# A lower bound from local energies: the π electrons of dinitrogen tetroxide

Dinitrogen tetroxide (N₂O₄, SMILES O=[N+]([O-])[N+](=O)[O-], with its heavy atoms numbered from the left). Bond lengths in Å: O1–N2, N2–O3, N4–O5, N4–O6 1.18. We keep 8 electrons in 6 atom-centred combinations of RHF/6-31G orbitals, and freeze the other 38. They are 1 = p(O1), 2 = p(N2), 3 = p(O3), 4 = p(N4), 5 = p(O5), 6 = p(O6). Only the Coulomb integrals (pp|qq) are kept, and the mean field of the others is included in h. Off-diagonal elements of h that are smaller than 20 millihartree are dropped.

H = Σ h_pq E_pq + ½ Σ (pq|rs) (E_pq E_rs − δ_qr E_ps), where E_pq = a†_p↑ a_q↑ + a†_p↓ a_q↓. It is defined by these rounded integrals, in units of 5 millihartree, with h_pq = h_qp and (pq|rs) = (qp|rs) = (rs|pq). Any others are zero.
h11 = −507, h22 = −580, h33 = −507, h44 = −580, h55 = −507, h66 = −507, h12 = −35, h13 = 5, h23 = −35, h24 = −11, h45 = −35, h46 = −35, h56 = 5
(11|11) = 163, (11|22) = 78, (11|33) = 46, (11|44) = 42, (11|55) = 31, (11|66) = 40, (22|22) = 159, (22|33) = 78, (22|44) = 59, (22|55) = 42, (22|66) = 42, (33|33) = 163, (33|44) = 42, (33|55) = 40, (33|66) = 31, (44|44) = 159, (44|55) = 78, (44|66) = 78, (55|55) = 163, (55|66) = 46, (66|66) = 163

Proved bounds are rounded outwards, and the gaps between them come from the printed numbers. Means, estimates and other approximate numbers below are rounded one at a time, so a list of them can miss its exact total in the last digit, and one that shows as zero may just be small. The bounds and gains that are used to compare choices come from unrounded coefficients, so a proof with rounded ones can differ from them. Choices that are combined are tuned again together, so their gains do not simply add.

The aim is to bound the lowest energy E with four up and four down electrons from below, using only a guess at the sizes of the ground state's amplitudes.

## A trial state

For an upper bound use a Gutzwiller state ψ. Start from the determinant with these molecular orbitals, given as unnormalized combinations of orbitals 1 to 6:
two electrons in each of (−1, 1, −1, 20, 50, −5), (50, 20, −5, 1, −1, −1), (−5, 20, 50, 1, −1, −1) and (−1, 1, −1, 20, −5, 50)
Expand it in occupations of the original orbitals, and multiply each term by g_p for every doubly occupied p, with g = (0.45, 0.9, 0.45, 0.9, 0.45, 0.45).
Let z1 be the number of electrons in orbital 1 minus one, m1 its up electrons minus its down electrons, and so on. Summing exactly over the determinants of ψ gives, after rounding,
⟨z⟩ ≈ (0.44, 0.13, 0.44, 0.13, 0.44, 0.44)
⟨z²⟩ ≈ (0.48, 0.42, 0.48, 0.42, 0.48, 0.48)
The off-diagonal elements of h contribute −197.214 to its energy and the rest of H −2569.786, both rounded up, so E ≤ −2767.00.

## One square for each pair of determinants

Choose any positive number u_I for each determinant I. If H connects I and J by the element t, take the vector v = u_J |I⟩ ± u_I |J⟩, with the sign of t. The nonnegative operator |t| v v†/(u_I u_J) has that same element, and has |t| u_J/u_I and |t| u_I/u_J on its diagonal. Subtracting one of these for every such pair leaves a diagonal operator, with the values
e_I = H_II − Σ_J |H_IJ| u_J/u_I, summed over J ≠ I.
So E is at least the lowest of these local energies, which is Barta's inequality. The off-diagonal elements of H are the h_pq, for an electron that moves between p and q. Measure the local energies from −2602, the lowest H_II, and write a determinant by what each orbital holds.

Taking every u = 1 gives Gershgorin's bound.

The lowest local energies are those of these determinants, and of any with the same sum:
|2↑↓↓2↑⟩: 4 − 6·35 − 2·11 − 2·5 = −238
|2↑↓↑2↓⟩: 4 − 6·35 − 2·5 = −216
|2↑↓↓↑2⟩: 13 − 6·35 − 2·11 − 2·5 = −229
So E ≥ −2602 − 238 = −2840. The mean local energy, weighted by u², is about −83.78.
That mean is the energy of u itself when the signs are ignored, so no choice of u can give a bound above it.

## Improving the guess

Raising u for a determinant raises its own local energy and lowers its neighbours'. So u should grow where the local energy is lowest. Take u to be a product of factors g^f, like a Jastrow factor, where each f is a simple function of the occupations. These are the families to try:
- each orbital's charge: z1, z2, z3, z4, z5, z6
- Gutzwiller factors: z1², z2², z3², z4², z5², z6²
- spins across the strong hops: m1 m2, m2 m3, m2 m4, m4 m5, m4 m6
- charges across the strong hops: z1 z2, z2 z3, z2 z4, z4 z5, z4 z6
- both ends of a strong hop charged: z1² z2², z2² z3², z2² z4², z4² z5², z4² z6²
- other pairs of charges: z1 z3, z1 z4, z2 z5, z2 z6, z3 z4, z5 z6
- other coupled spins: m1 m3, m5 m6
A family is promising if it accounts for much of the variation in the local energy. So each round shows the share of its variance, weighted by u², that a least-squares fit gains from the family. But the bound depends only on the lowest local energies, so a family helps only if it tells those determinants from their neighbours. The last column is the lowest local energy with that family added, when all the g are tuned to make it highest (computed, not proved). We take the best by that column, for up to four rounds. After each choice we tune the g with a preference for values near 1, round them, and then adjust them in steps of 0.01 to raise the bound. That preference, as well as the rounding, can leave the bound below the value in the table.

## Round 1

| family | share of the variance | lowest local energy |
| --- | --- | --- |
| each orbital's charge | 8% | −226.0 |
| Gutzwiller factors | 48% | −217.3 |
| spins across the strong hops | 18% | −211.2 |
| charges across the strong hops | 27% | −225.2 |
| both ends of a strong hop charged | 37% | −213.9 |
| other pairs of charges | 20% | −232.7 |
| other coupled spins | 1% | −220.9 |

Take spins across the strong hops. Tuning, rounding and adjusting the g gives
u = 0.93^(m1 m2) · 0.93^(m2 m3) · 0.96^(m2 m4) · 0.93^(m4 m5) · 0.93^(m4 m6)

The lowest local energies are those of these determinants, and of any with the same sum, where the ratios are shown rounded:
|2↑↓↓2↑⟩: 4 − 210·0.8928 − 22·0.8303 − 10·1.0000 ≈ −211.75
|2↑↓↑2↓⟩: 4 − 210·0.96875 − 10·1.00000 ≈ −209.44
|2022↑↓⟩: 47 − 210·1.07527 − 22·1.04167 − 10·1.00000 ≈ −211.72
So E ≥ −2602 − 211.76 = −2813.76. The mean local energy, weighted by u², is about −88.47.

## Round 2

| family | share of the variance | lowest local energy |
| --- | --- | --- |
| each orbital's charge | 6% | −204.5 |
| Gutzwiller factors | 33% | −206.5 |
| charges across the strong hops | 34% | −197.6 |
| both ends of a strong hop charged | 29% | −204.1 |
| other pairs of charges | 20% | −190.7 |
| other coupled spins | 3% | −210.6 |

Take other pairs of charges. Tuning, rounding and adjusting the g gives
u = 0.83^(m1 m2) · 0.83^(m2 m3) · 0.96^(m2 m4) · 0.83^(m4 m5) · 0.83^(m4 m6) · 1.21^(z1 z3) · 1.04^(z1 z4) · 1.04^(z2 z5) · 1.04^(z2 z6) · 1.04^(z3 z4) · 1.22^(z5 z6)

The lowest local energies are those of these determinants, and of any with the same sum, where the ratios are shown rounded:
|2↑↓↓2↑⟩: 4 − 70·0.8287 − 35·0.9347 − 35·0.9270 − 35·0.6849 − 35·0.6792 − 22·0.6613 − 10·1.0000 ≈ −191.46
|2↑↓↑2↓⟩: 4 − 70·0.8992 − 35·1.0142 − 35·1.0059 − 35·0.7431 − 35·0.7370 − 10·1.0000 ≈ −191.45
|2022↑↓⟩: 47 − 140·0.9574 − 70·1.0711 − 22·0.9631 − 10·0.8197 ≈ −191.40
So E ≥ −2602 − 191.47 = −2793.47. The mean local energy, weighted by u², is about −98.34.

## Round 3

| family | share of the variance | lowest local energy |
| --- | --- | --- |
| each orbital's charge | 23% | −178.0 |
| Gutzwiller factors | 22% | −175.7 |
| charges across the strong hops | 35% | −176.4 |
| both ends of a strong hop charged | 20% | −176.4 |
| other coupled spins | 5% | −175.4 |

Take other coupled spins. Tuning, rounding and adjusting the g gives
u = 0.67^(m1 m2) · 0.67^(m2 m3) · 0.97^(m2 m4) · 0.66^(m4 m5) · 0.66^(m4 m6) · 1.57^(z1 z3) · 1.05^(z1 z4) · 1.05^(z2 z5) · 1.05^(z2 z6) · 1.05^(z3 z4) · 1.58^(z5 z6) · 0.76^(m1 m3) · 0.76^(m5 m6)

The lowest local energies are those of these determinants, and of any with the same sum, where the ratios are shown rounded:
|2↑↓2↑↓⟩: 0 − 35·1.131 − 35·1.104 − 35·1.064 − 35·0.840 − 35·0.406 − 11·0.638 − 5·1.000 − 10·0.481 ≈ −175.90
|↑2↓2↑↓⟩: 2 − 70·1.2091 − 70·1.1910 − 10·0.4841 − 10·0.4810 ≈ −175.66
|2↑↓↑2↓⟩: 4 − 35·1.033 − 35·1.024 − 35·0.954 − 35·0.940 − 35·0.462 − 35·0.452 − 10·1.000 ≈ −176.28
So E ≥ −2602 − 176.28 = −2778.28. The mean local energy, weighted by u², is about −104.88.

## Round 4

| family | share of the variance | lowest local energy |
| --- | --- | --- |
| each orbital's charge | 36% | −175.4 |
| Gutzwiller factors | 4% | −174.0 |
| charges across the strong hops | 52% | −172.2 |
| both ends of a strong hop charged | 6% | −173.2 |

Take charges across the strong hops. Tuning, rounding and adjusting the g gives
u = 0.51^(m1 m2) · 0.51^(m2 m3) · 0.98^(m2 m4) · 0.51^(m4 m5) · 0.51^(m4 m6) · 1.34^(z1 z3) · 1.14^(z1 z4) · 1.14^(z2 z5) · 1.14^(z2 z6) · 1.14^(z3 z4) · 1.34^(z5 z6) · 0.63^(m1 m3) · 0.64^(m5 m6) · 0.78^(z1 z2) · 0.78^(z2 z3) · 1.2^(z2 z4) · 0.78^(z4 z5) · 0.78^(z4 z6)

The lowest local energies are those of these determinants, and of any with the same sum, where the ratios are shown rounded:
|↑2↓2↑↓⟩: 2 − 70·1.1922 − 70·1.1735 − 10·0.4776 − 10·0.4701 ≈ −173.08
|202022⟩: 134 − 280·1.09913 ≈ −173.76
|022202⟩: 218 − 140·2.4961 − 10·2.1270 − 10·2.0938 ≈ −173.66
So E ≥ −2602 − 173.76 = −2775.76. The mean local energy, weighted by u², is about −142.75.

## Where the slack is

The bound is about 8.76 below the upper bound. In ψ the squares account for 2.90 of that, and local energies above the lowest for 5.86. A perfect u would make all the local energies equal, and give about −2767.47 (computed, not proved), which is the lowest energy if every off-diagonal element of H is made negative. The rest of the way to E is the price of ignoring the signs, which can't all be favourable around every loop of moves.

## Result

So −2775.76 ≤ E ≤ −2767.00 is proved for this Hamiltonian. The window is 8.76 wide (about 44 millihartree). Diagonalizing in floating point gives E ≈ −2767.35, which isn't part of the proof.

# The same method for the π electrons of dinitrogen tetroxide with its N4–O6 bond stretched to 1.55 Å

Dinitrogen tetroxide (N₂O₄, SMILES O=[N+]([O-])[N+](=O)[O-], with its heavy atoms numbered from the left), with its N4–O6 bond stretched from 1.18 to 1.55 Å. Bond lengths in Å: O1–N2, N2–O3, N4–O5 1.18. We keep 8 electrons in 6 atom-centred combinations of RHF/6-31G orbitals, and freeze the other 38. They are 1 = p(O1), 2 = p(N2), 3 = p(O3), 4 = p(N4), 5 = p(O5), 6 = p(O6). Only the Coulomb integrals (pp|qq) are kept, and the mean field of the others is included in h. Off-diagonal elements of h that are smaller than 20 millihartree are dropped.

H = Σ h_pq E_pq + ½ Σ (pq|rs) (E_pq E_rs − δ_qr E_ps), where E_pq = a†_p↑ a_q↑ + a†_p↓ a_q↓. It is defined by these rounded integrals, in units of 5 millihartree, with h_pq = h_qp and (pq|rs) = (qp|rs) = (rs|pq). Any others are zero.
h11 = −503, h22 = −572, h33 = −501, h44 = −536, h55 = −479, h66 = −487, h12 = −35, h13 = 5, h23 = −35, h24 = −11, h45 = −35, h46 = −15
(11|11) = 163, (11|22) = 78, (11|33) = 46, (11|44) = 42, (11|55) = 31, (11|66) = 38, (22|22) = 159, (22|33) = 78, (22|44) = 58, (22|55) = 42, (22|66) = 38, (33|33) = 163, (33|44) = 42, (33|55) = 40, (33|66) = 28, (44|44) = 153, (44|55) = 77, (44|66) = 63, (55|55) = 165, (55|66) = 40, (66|66) = 157

The aim is to bound the lowest energy E with four up and four down electrons from below, using only a guess at the sizes of the ground state's amplitudes.

## A trial state

For an upper bound use a Gutzwiller state ψ. Start from the determinant with these molecular orbitals, given as unnormalized combinations of orbitals 1 to 6:
two electrons in each of (0, 1, 0, 11, 20, 0), (20, 8, −2, 0, −1, 0), (−2, 8, 20, 0, −1, 0) and (0, 0, 0, 1, −1, 10)
Expand it in occupations of the original orbitals, and multiply each term by g_p for every doubly occupied p, with g = (0.4, 0.9, 0.45, 0.85, 0.4, 0.45).
Summing exactly over the determinants of ψ gives, after rounding,
⟨z⟩ ≈ (0.38, 0.17, 0.45, −0.05, 0.15, 0.90)
⟨z²⟩ ≈ (0.43, 0.43, 0.49, 0.30, 0.29, 0.90)
The off-diagonal elements of h contribute −165.567 to its energy and the rest of H −2499.703, both rounded up, so E ≤ −2665.27.

## One square for each pair of determinants

The off-diagonal elements of H are the h_pq, for an electron that moves between p and q. Measure the local energies from −2541, the lowest H_II, and write a determinant by what each orbital holds.

Taking every u = 1 gives Gershgorin's bound.

The lowest local energies are those of these determinants, and of any with the same sum:
|↑↓2↑↓2⟩: 5 − 5·35 − 2·11 − 15 − 5 = −212
|↑↓2↓↑2⟩: 5 − 5·35 − 15 − 5 = −190
|2↑↓↓↑2⟩: 14 − 5·35 − 2·11 − 15 − 5 = −203
So E ≥ −2541 − 212 = −2753. The mean local energy, weighted by u², is about −29.93.

## Improving the guess

Take u to be a product of factors g^f, like a Jastrow factor, where each f is a simple function of the occupations. These are the families to try:
- each orbital's charge: z1, z2, z3, z4, z5, z6
- Gutzwiller factors: z1², z2², z3², z4², z5², z6²
- spins across the strong hops: m1 m2, m2 m3, m2 m4, m4 m5, m4 m6
- charges across the strong hops: z1 z2, z2 z3, z2 z4, z4 z5, z4 z6
- both ends of a strong hop charged: z1² z2², z2² z3², z2² z4², z4² z5², z4² z6²
- other pairs of charges: z1 z3, z1 z4, z2 z5, z3 z4, z3 z5, z5 z6
- other coupled spins: m1 m3
The last column is the lowest local energy with that family added, when all the g are tuned to make it highest (computed, not proved).

## Round 1

| family | share of the variance | lowest local energy |
| --- | --- | --- |
| each orbital's charge | 22% | −190.3 |
| Gutzwiller factors | 48% | −165.9 |
| spins across the strong hops | 16% | −166.0 |
| charges across the strong hops | 29% | −179.0 |
| both ends of a strong hop charged | 37% | −174.3 |
| other pairs of charges | 11% | −208.8 |
| other coupled spins | 0% | −203.1 |

Take Gutzwiller factors. Tuning, rounding and adjusting the g gives
u = 0.86^(z1²) · 0.94^(z2²) · 0.93^(z3²) · 0.89^(z4²) · 0.78^(z5²) · 1.82^(z6²)

The lowest local energies are those of these determinants, and of any with the same sum, where the ratios are shown rounded:
|↑↓2↑↓2⟩: 5 − 70·0.8084 − 70·0.6942 − 35·1.0108 − 22·0.8366 − 15·0.4890 − 5·0.9247 ≈ −165.92
|↑2↓022⟩: 54 − 70·1.44 − 35·0.99 − 35·0.91 − 22·1.20 − 30·0.62 − 10·0.80 ≈ −166.30
|2022↑↓⟩: 88 − 70·1.2370 − 70·1.1439 − 35·0.8764 − 15·2.0449 − 22·1.1953 ≈ −166.31
So E ≥ −2541 − 166.31 = −2707.31. The mean local energy, weighted by u², is about −40.49.

## Round 2

| family | share of the variance | lowest local energy |
| --- | --- | --- |
| each orbital's charge | 28% | −148.4 |
| spins across the strong hops | 5% | −156.1 |
| charges across the strong hops | 52% | −135.1 |
| both ends of a strong hop charged | 1% | −158.2 |
| other pairs of charges | 3% | −141.2 |
| other coupled spins | 0% | −165.9 |

Take charges across the strong hops. Tuning, rounding and adjusting the g gives
u = 0.63^(z1²) · 0.64^(z2²) · 0.73^(z3²) · 0.55^(z4²) · 0.47^(z5²) · 1.42^(z6²) · 0.62^(z1 z2) · 0.72^(z2 z3) · 0.91^(z2 z4) · 0.43^(z4 z5) · 0.81^(z4 z6)

The lowest local energies are those of these determinants, and of any with the same sum, where the ratios are shown rounded:
|↑2↓↑↓2⟩: 0 − 35·1.1406 − 35·0.9844 − 35·0.8156 − 35·0.4431 − 11·0.6961 − 15·0.3525 − 5·0.5341 − 5·0.3960 ≈ −136.02
|↑2↓022⟩: 54 − 70·1.2261 − 35·1.0380 − 35·0.8958 − 22·0.9004 − 30·0.4058 − 5·0.5341 − 5·0.3960 ≈ −136.14
|202022⟩: 141 − 70·1.4806 − 70·1.2166 − 70·1.0500 − 30·0.4901 ≈ −136.01
So E ≥ −2541 − 136.15 = −2677.15. The mean local energy, weighted by u², is about −92.35.

## Round 3

| family | share of the variance | lowest local energy |
| --- | --- | --- |
| each orbital's charge | 14% | −134.0 |
| spins across the strong hops | 29% | −129.8 |
| both ends of a strong hop charged | 4% | −133.4 |
| other pairs of charges | 22% | −132.2 |
| other coupled spins | 0% | −134.9 |

Take spins across the strong hops. Tuning, rounding and adjusting the g gives
u = 0.63^(z1²) · 0.88^(z2²) · 0.7^(z3²) · 0.79^(z4²) · 0.52^(z5²) · 1.01^(z6²) · 0.62^(z1 z2) · 0.71^(z2 z3) · 0.94^(z2 z4) · 0.33^(z4 z5) · 0.8^(z4 z6) · 0.72^(m1 m2) · 0.74^(m2 m3) · 0.98^(m2 m4) · 0.48^(m4 m5) · 0.74^(m4 m6)

The lowest local energies are those of these determinants, and of any with the same sum, where the ratios are shown rounded:
|2↑↓2↓↑⟩: 40 − 15·2.6102 − 35·1.1016 − 35·0.9716 − 35·0.9077 − 35·0.3742 − 11·0.7879 − 5·1.1420 ≈ −130.96
|2↑↓022⟩: 73 − 35·1.36617 − 35·1.31207 − 35·1.09963 − 35·0.97340 − 35·0.42347 − 15·0.45624 − 15·0.43818 − 5·1.14198 − 11·0.35099 ≈ −131.10
|↑↓2202⟩: 101 − 35·2.1346 − 35·2.0501 − 35·0.9647 − 35·0.8508 − 35·0.4297 − 5·0.8757 − 11·0.2349 ≈ −131.01
So E ≥ −2541 − 131.11 = −2672.11. The mean local energy, weighted by u², is about −107.30.

## Round 4

| family | share of the variance | lowest local energy |
| --- | --- | --- |
| each orbital's charge | 19% | −128.9 |
| both ends of a strong hop charged | 3% | −129.5 |
| other pairs of charges | 36% | −127.1 |
| other coupled spins | 13% | −129.1 |

Take other pairs of charges. Tuning, rounding and adjusting the g gives
u = 0.6^(z1²) · 0.81^(z2²) · 0.66^(z3²) · 0.74^(z4²) · 0.51^(z5²) · 0.97^(z6²) · 0.57^(z1 z2) · 0.62^(z2 z3) · 0.98^(z2 z4) · 0.27^(z4 z5) · 0.61^(z4 z6) · 0.74^(m1 m2) · 0.75^(m2 m3) · 0.98^(m2 m4) · 0.42^(m4 m5) · 0.73^(m4 m6) · 0.89^(z1 z3) · 1.11^(z1 z4) · 0.91^(z2 z5) · 1.02^(z3 z4) · 0.88^(z3 z5) · 0.86^(z5 z6)

The lowest local energies are those of these determinants, and of any with the same sum, where the ratios are shown rounded:
|↑2↓022⟩: 54 − 70·1.3012 − 35·1.0230 − 35·0.9582 − 30·0.3582 − 11·0.3060 − 11·0.2979 − 5·0.4635 − 5·0.4272 ≈ −128.27
|2022↑↓⟩: 88 − 70·0.9748 − 70·0.9515 − 15·2.7014 − 35·0.7902 − 11·0.9051 − 11·0.2996 ≈ −128.27
|↑↓2202⟩: 101 − 35·2.1142 − 35·2.0304 − 35·0.9335 − 35·0.8438 − 35·0.4264 − 5·0.8590 − 11·0.2395 ≈ −128.12
So E ≥ −2541 − 128.28 = −2669.28. The mean local energy, weighted by u², is about −111.07.

## Where the slack is

The bound is about 4.01 below the upper bound. In ψ the squares account for 1.95 of that, and local energies above the lowest for 2.06. A perfect u would make all the local energies equal, and give about −2665.64 (computed, not proved), which is the lowest energy if every off-diagonal element of H is made negative. The rest of the way to E is the price of ignoring the signs, which can't all be favourable around every loop of moves.

## Result

So −2669.28 ≤ E ≤ −2665.27 is proved for this Hamiltonian. The window is 4.01 wide (about 20 millihartree). Diagonalizing in floating point gives E ≈ −2665.52, which isn't part of the proof.